Inner projections for two charged anyons with statistics parameter 1/5 in a trap

Two anyons in a plane gain the phase exp(iπα), α = 1/5, on exchange, and their wavefunction vanishes at contact. They have H = ½(p₁² + p₂² + r₁² + r₂²) + V in oscillator units, with V = 5/r at distance r. E is the second level with relative angular momentum α and an unexcited centre of mass.

Bounds are rounded outwards (lower ones down, upper ones up). Gaps come from the printed numbers.

Write the state as f(r) times the free r^(1/5) exp(−r²/4). On f, H = 11/5 + K + V, and means ⟨…⟩ have the weight r^(7/5) exp(−r²/2). Here Krᵏ = k rᵏ − k(k + 2/5) rᵏ⁻², so Kr = −(7/5)/r + r, Kr² = −24/5 + 2r² and Kr³ = −(51/5)r + 3r³. Its levels are 0, 2, 4, 6, 8, … ⟨Krᵏ⟩ = 0 and ⟨r⟩ = μ = √2 Γ(17/10)/Γ(6/5) ≈ 1.399535 give ⟨r⁻¹⟩ = (5/7)μ, ⟨r²⟩ = 12/5, ⟨r³⟩ = (17/5)μ, ⟨r⁴⟩ = 264/25, ⟨r⁵⟩ = (459/25)μ, ⟨r⁶⟩ = 8448/125 and ⟨r⁷⟩ = (16983/125)μ.

Schwarz's inequality gives V ≥ |g⟩⟨g|/⟨g²/V⟩ for any g. Choosing g = (K − ε)f makes this weaker repulsion solvable: it lifts as many of K's levels above ε as the quadratic form G = ⟨fg⟩ + ⟨g²/V⟩ has negative directions. Try f = 1 − (5/12)r², with Kf = 2 − (5/6)r² and 1/V = r/5:
⟨f²⟩ = ⟨1 − (5/6)r² + (25/144)r⁴⟩ = 1 − 2 + 11/6 = 5/6
⟨rf²⟩ = ⟨r − (5/6)r³ + (25/144)r⁵⟩ = μ − (17/6)μ + (51/16)μ = (65/48)μ.
So G ≈ 0.37904(ε − 2)² − 0.83333(ε − 2), negative from 2.000 to 4.199. K's next level is 4, so this proves only E − 11/5 ≥ 4.

At ε = 4.885, two of three levels must be lifted:
f = 1 + 0.9576r − 1.568r² + 0.3666r³
g = −1.34064/r + 2.6414 − 7.459596r + 4.52368r² − 0.691041r³
⟨fg⟩ ≈ −1.193
⟨g²/V⟩ ≈ 0.7714;
f = 1 + 2.782r − 12.16r² + 4.394r³
g = −3.8948/r + 53.483 − 55.62687r + 35.0816r² − 8.28269r³
⟨fg⟩ ≈ −131.792
⟨g²/V⟩ ≈ 131.772.
G ≈ [[−0.4216, −0.000143], [−0.000143, −0.020]] is negative definite, so E − 11/5 ≥ 4.885. Bazley's projection on 2, 3, 4, 8 and 16 of K's eigenfunctions gives 4.000, 4.9251, 4.9265, 4.9277 and 4.9294.

Building f from the first n of 1, r, r², …, with Rayleigh–Ritz in the same, encloses E − 11/5. Gaps are relative to V's shift of this level, about 2.93.
n | lower | upper | gap | time
3 | 3.99 | 5.57 | 54% | 10 ms
4 | 4.885 | 4.977 | 3.1% | 10 ms
6 | 4.932085034 | 4.932085102 | 2.3×10⁻⁶% | 20 ms
So 7.132085034 ≤ E ≤ 7.132085102.